E⊗e Jahn–Teller model with spin–orbit splitting and split frequencies: which of two sectors lies lower

A doublet (σz = ±1, σ₊ = σ₋† = |↑⟩⟨↓|) couples to the two circular components a and b of an untruncated vibration. In units of a's quantum,
H = a†a + 0.75b†b + 2.5σz + 0.8(aσ₊ + a†σ₋) + 0.8(b†σ₊ + bσ₋).
E₁ is the lowest energy among the states that H connects to |0,0,↓⟩ (no quanta in a, none in b), and E₂ the same for |0,0,↑⟩. Enclose E₂ − E₁.

Bounds are rounded outwards (lower ones down, upper ones up), and pivots are rounded down. Gaps come from the printed numbers.

First sector. aσ₊ annihilates |0,0,↓⟩, and b†σ₊ and a†σ₋ alternately generate |0,0,↓⟩, |0,1,↑⟩, |1,1,↓⟩, |1,2,↑⟩, |2,2,↓⟩, …. In this chain d(n) = ⟨n|H|n⟩ and β(n) = ⟨n−1|H|n⟩², counting sites from 0.
|j,j,↓⟩: d(2j) = j + 0.75j − 2.5 = 1.75j − 2.5, β(2j) = 0.64j.
|j,j+1,↑⟩: d(2j+1) = j + 0.75(j+1) + 2.5 = 1.75j + 3.25, β(2j+1) = 0.64(j+1).
Thus d = −2.5, 3.25, −0.75, 5, 1, 6.75, 2.75, 8.5, … and β = 0, 0.64, 0.64, 1.28, 1.28, 1.92, 1.92, 2.56, ….

Second sector. bσ₋ annihilates |0,0,↑⟩, and a†σ₋ and b†σ₊ alternately generate |0,0,↑⟩, |1,0,↓⟩, |1,1,↑⟩, |2,1,↓⟩, |2,2,↑⟩, ….
|j,j,↑⟩: d(2j) = j + 0.75j + 2.5 = 1.75j + 2.5, β(2j) = 0.64j.
|j+1,j,↓⟩: d(2j+1) = (j+1) + 0.75j − 2.5 = 1.75j − 1.5, β(2j+1) = 0.64(j+1).
Thus d = 2.5, −1.5, 4.25, 0.25, 6, 2, 7.75, 3.75, … and β = 0, 0.64, 0.64, 1.28, 1.28, 1.92, 1.92, 2.56, ….

In the first sector, ψ = (20, −3, 1) has Σψ² = 410 and Σdψ² = −1000 + 29.25 − 0.75 = −971.5, and the links subtract 2(60√0.64 + 3√0.64) ≥ 100.8, so ⟨H⟩ ≤ (−971.5 − 100.8)/410 ≤ −2.615. For any weight q > 0, a link can lower the energy by at most qψ(n)² + (β/q)ψ(n−1)², by a completed square. So H ≥ diag R, with R(n) = d(n) − q(n) − β(n+1)/q(n+1) and q(0) = 0. In the second sector, q(2j) = 1.6j and q(2j+1) = 0.8(j+1) give
R(2j) = 1.75j + 2.5 − 1.6j − 0.8 = 0.15j + 1.7,
R(2j+1) = 1.75j − 1.5 − 0.8(j+1) − 0.4 = 0.95j − 2.7.
Beyond site 3, R(n) ≥ R(5) = −0.8 ≥ x = −1.773, so there the pivots of H − x, eliminated inwards by p(n) = d(n) − x − β(n+1)/p(n+1), are at least q(n). From q(4) = 3.2, rounding down:
p(3): 2.023 − 1.28/3.2 → 1.623
p(2): 6.023 − 1.28/1.623 → 5.234
p(1): 0.273 − 0.64/5.234 → 0.15
p(0): 4.273 − 0.64/0.15 → 0.006
All are positive, so E₂ ≥ −1.773 > −2.615 ≥ E₁.

Conversely, for E₂, ψ = (4, −20, 3, −2) has Σψ² = 429 and Σdψ² = 40 − 600 + 38.25 + 1 = −520.75, and the links subtract 2(80√0.64 + 60√0.64 + 6√1.28) ≥ 237.57, so ⟨H⟩ ≤ (−520.75 − 237.57)/429 ≤ −1.767. For E₁, q(2j) = 1.25j and q(2j+1) = 1.25(j+1) give
R(2j) = 1.75j − 2.5 − 1.25j − 0.512 = 0.5j − 3.012,
R(2j+1) = 1.75j + 3.25 − 1.25(j+1) − 0.512 = 0.5j + 1.488.
Beyond site 3, R(n) ≥ R(4) = −2.012 ≥ x = −2.618, and from q(4) = 2.5:
p(3): 7.618 − 1.28/2.5 → 7.106
p(2): 1.868 − 1.28/7.106 → 1.687
p(1): 5.868 − 0.64/1.687 → 5.488
p(0): 0.118 − 0.64/5.488 → 0.001
Hence 0.842 ≤ E₂ − E₁ ≤ −1.767 + 2.618 = 0.851.

With more digits, and the two gaps' sum relative to the splitting of about 0.847:
last site kept | E₁ | E₂ | both gaps/splitting | decided | time
1 | [−2.620, −2.609] | [−2.05, −1.65] | 0.49 | yes | 6 ms
2 | [−2.6186, −2.6158] | [−1.773, −1.756] | 0.023 | yes | 8 ms
3 | [−2.616637, −2.616580] | [−1.7722, −1.7687] | 0.0042 | yes | 7 ms
4 | [−2.6166247, −2.6166179] | [−1.77011, −1.76995] | 2.0e-4 | yes | 8 ms
5 | [−2.61662055, −2.61662039] | [−1.770063, −1.770050] | 1.6e-5 | yes | 6 ms
So 0.846557 ≤ E₂ − E₁ ≤ 0.846571 from the last row, against 1 without the coupling. The last row's upper states have ⟨a†a⟩ ≈ 0.00478, ⟨b†b⟩ ≈ 0.0256 and ⟨σz⟩ ≈ −0.958, against ⟨a†a⟩ ≈ 0.975, ⟨b†b⟩ ≈ 0.0296 and ⟨σz⟩ ≈ −0.891 (uncertified).

With the couplings scaled by λ:
λ | E₂ − E₁
0.25 | [0.990, 0.991]
0.5 | [0.960, 0.961]
0.75 | [0.912, 0.913]
1 | [0.846, 0.847]
1.25 | [0.765, 0.766]
1.5 | [0.672, 0.673]
2 | [0.464, 0.465]